The mixture A₆B₃ in a one-dimensional trap, with contact forces

Six bosons A of mass 1 and three bosons B of mass 2 move in ℝ, each with p²/2m + ½mx² (ħ = ω = 1). A pair at distance r has V = 0.5δ(r) for AA, V = −0.25δ(r) for AB and V = 0.25δ(r) for BB. E is the ground-state energy.

Bounds, including those on the pairs' levels, are rounded outwards (lower ones down, upper ones up). The gap and percentages come from the printed numbers.

The total mass is 6 + 6 = 12. Post's identity makes H − 1/2 a sum of pair terms ½wp² + ½kr² + V, with k = mm′/12 and w = (m + m′)²/(12mm′). For gδ(r) the lowest level is η√(wk), where 2Γ(¾ − η/2)/Γ(¼ − η/2) = −γ and γ = g/(w³k)^¼.
pair | number | k | w | √(wk) | γ | η | level ≥
AA | 15 | 1/12 | 1/3 | 0.1667 | 2.121 | 1.0999 | 0.1833
AB | 18 | 1/6 | 3/8 | 0.2500 | −0.8165 | −0.1392 | −0.0348
BB | 3 | 1/3 | 1/3 | 0.33333 | 0.7500 | 0.82053 | 0.2735
So E ≥ 0.5 + 15 × 0.1833 − 18 × 0.0348 + 3 × 0.2735 = 3.4436.

The internal kinetic energy of A₆ and B₃ can be reshared, since any normalized mix of pᵢ − P/N, pⱼ − P′/N′ and two species' relative momentum is conjugate to r, with P and P′ their total momenta. A share s from N bosons of total mass M gives like pairs w = 4s/M, and n unlike pairs √w = Σ√(s(N − 1)²/Mn) + √((M + M′)²/12MM′n). A gives 0.38 (was 1/2) to AA and 0.62 (was 1/2) to AB; B gives 0.76 (was 1/2) to AB and 0.24 (was 1/2) to BB (20 ms to optimize).
pair | w, rounded down | √(wk) | γ | η | level ≥
AA | 0.38 × 2/3 ≥ 0.25333 | 0.1453 | 2.606 | 1.1540 | 0.1676
AB | [√(0.62 × 25/108) + √(0.76 × 1/27) + √(1/54)]² ≥ 0.46607 | 0.2787 | −0.6936 | −0.0167 | −0.0047
BB | 0.24 × 2/3 ≥ 0.16000 | 0.2309 | 1.3006 | 0.9641 | 0.2226
Now E ≥ 0.5 + 15 × 0.1676 − 18 × 0.0047 + 3 × 0.2226 = 3.5972.

From above take exp(−½Σar²), with a = 0.017 for AA, 0.22 for AB and 0.21 for BB. A pair has ⟨r²⟩ = (1/2)R and ⟨δ⟩ = 1/√(πR), where R is its resistance in a network of conductances a. Modes within A have stiffness 6 × 0.017 + 3 × 0.22 = 0.762 and within B have stiffness 6 × 0.22 + 3 × 0.21 = 1.95. Energies are rounded up.
pair | R | (1/4)a(1/m + 1/m′) | (1/4)kR | ⟨V⟩ | all such pairs
AA | 2/0.762 ≈ 2.625 | 0.0085 | 0.0547 | 0.1742 | 3.5610
AB | (5/6)/0.762 + (2/3)/1.95 + 1/3.960 ≈ 1.688 | 0.0825 | 0.0704 | −0.1085 | 0.7992
BB | 2/1.95 ≈ 1.026 | 0.0525 | 0.0855 | 0.1393 | 0.8319
With the centre of mass, E ≤ 5.6921.

So 3.5972 ≤ E ≤ 5.6921. The gap 2.0949 is 42% of the trial state's Σ|⟨V⟩| = 4.98, and resharing closed 7% of Post's. Gaussians of the unrounded widths overshoot the reshared levels by totals of 1.2814 for AA, 0.6413 for AB and 0.1236 for BB, leaving 0.0486 for the trial state's extra kinetic energy and rounding. Whether E is above the free 4.5 stays open.

Changing only AB gives:
V for AB | A's share to AB | Post | reshared | upper
0.25δ(r) | 0.37 | 7.853 | 7.889 | 9.246
−0.125δ(r) | 0.5 | 5.099 | 5.120 | 6.643
−0.5δ(r) | 0.79 | −1.568 | −0.308 | 3.600